A random-field ferromagnet on the diamond lattice, repeating every 16 sites

The infinite diamond lattice has sites (0,0,0), (1,1,1), repeated with periods (2,2,0), (2,0,2) and (0,2,2), with metric R² = x² + y² + z². Spins σ = ±1 have H = −Σ J σσ′ − Σ η σ, with bonds on the pairs at R² = 3. The couplings have periods (4,4,0), (4,0,4) and (0,4,4). A cell's sites are a (0,0,0), b (2,2,0), c (1,1,1), d (3,3,1), e (2,0,2), f (0,2,2), g (4,2,2), h (2,4,2), i (3,1,3), j (1,3,3), k (5,3,3), l (3,5,3), m (2,2,4), n (4,4,4), o (3,3,5), p (5,5,5). Two letters name a bond, which may cross into the next cell. Unless listed, J = 1 and η = 0.

Sample 1: η = −1 on l; η = −2 on c, o; η = 2 on f; η = −3 on p; η = −4 on b, i; η = 4 on a.
Sample 2: η = −1 on a, g; η = −2 on i, l; η = 2 on f; η = −3 on m; η = 3 on h, p; η = −4 on j; η = 4 on e.
Sample 3: η = −1 on h, o; η = 1 on a, b, i; η = −2 on d; η = 2 on f; η = −3 on g, j; η = 3 on k; η = −4 on e, m, n, p; η = 4 on c.
Sample 4: η = −1 on f, h; η = 1 on m; η = 2 on a, p; η = 3 on c; η = −4 on j.

Bound each sample's ground-state energy per cell, E₀, over all configurations of the infinite lattice.

Per cell, E = −S + 2W, where S is the sum of the strengths |J| and |η|, and W is that sum over the broken (positive) terms. A path of bonds between opposite fields, written [a…b], must break a bond or an end's field. If such paths are weighted so that those through each term add to at most its strength, their total weight is at most W. Those tried here repeat no letter and have at most 6 terms.

Sample 1 has S = 54. Its shortest candidates have 3 terms ([ac], [ai], [cf], [fl], [fo]), and the best weights give W ≥ 4. Breaking ac, ai, f in every cell (a single letter is a field) would pay for these, but gives [adb] no break. Allowing up to 4, 5 terms (9, 54 candidates) gives 5, 6.
The certificate puts weight 1 on [ac], [ai], [fo], [fl], [adb], [ajmi]. So E₀ ≥ −54 + 2·6 = −42.
Setting σ = −1 on the whole cell breaks a, f, so W = 6 and E₀ = −42. The shortest paths proved 67% of W.

Sample 2 has S = 57. Its shortest candidates have 3 terms ([ei], [fj], [fl], [gp], [hj], [hl], [mp]), and the best weights give W ≥ 7. Breaking ei, fj, fl, gp, hj, hl, mp in every cell would pay for these, but gives [acf] no break. Allowing up to 4, 5 terms (29, 80 candidates) gives 10, 11.
The certificate puts weight 1 on [ei], [fj], [fl], [hl], [hj], [mp], [ace], [eom], [ekg], [igp], [hdaj]. So E₀ ≥ −57 + 2·11 = −35.
Setting σ = −1 only on a, i, j, m breaks ac, ad, ei, fj, gi, hj, mo, mp, g, l, so W = 11 and E₀ = −35. The shortest paths proved 64% of W. A ground state can break terms with spare strength only at zero density, and here these are ai, bc, bd, bk, bl, cf, dg, fo, hp, im, jm, kn, ln, no, np, j, m, p.

Sample 3 has S = 70. Its shortest candidates have 3 terms ([ad], [aj], [bd], [ce], [ei], [ek], [fj], [fo], [gi], [gk], [im], [kn]), and the best weights give W ≥ 9. Breaking bd, ce, ek, fj, fo, gk, kn, a, i in every cell would pay for these, but gives [blh] no break. Allowing up to 4 terms (56 candidates) gives 12.
The certificate puts weight 1 on [aj], [ce], [ei], [ek], [fo], [gk], [kn], [blh], [cfj], [cad], [cbd], [fln]. So E₀ ≥ −70 + 2·12 = −46.
Setting σ = −1 on the whole cell breaks a, b, c, f, i, k, so W = 12 and E₀ = −46. The shortest paths proved 75% of W. Strength is spare on ai, bk, dg, dh, eo, gi, gp, hj, hp, im, jm, mo, mp, no, np, e, g, j, m, n, p.

Sample 4 has S = 46. Its shortest candidates have 3 terms ([aj], [cf], [hp], [jm]), and the best weights give W ≥ 4. Breaking aj, cf, hp, jm in every cell would pay for these, but gives [adh] no break. Allowing up to 4 terms (16 candidates) gives 6.
The certificate puts weight 1 on [aj], [adh], [cfj], [fom], [jmp], [jhp]. So E₀ ≥ −46 + 2·6 = −34.
Setting σ = +1 on the whole cell breaks f, h, j, so W = 6 and E₀ = −34. The shortest paths proved 67% of W. Strength is spare on ac, ai, bc, bd, bk, bl, ce, dg, ei, ek, eo, fl, gi, gk, gp, hl, im, kn, ln, no, np, c.

All this took 0.09 s, with the cell's paths already listed.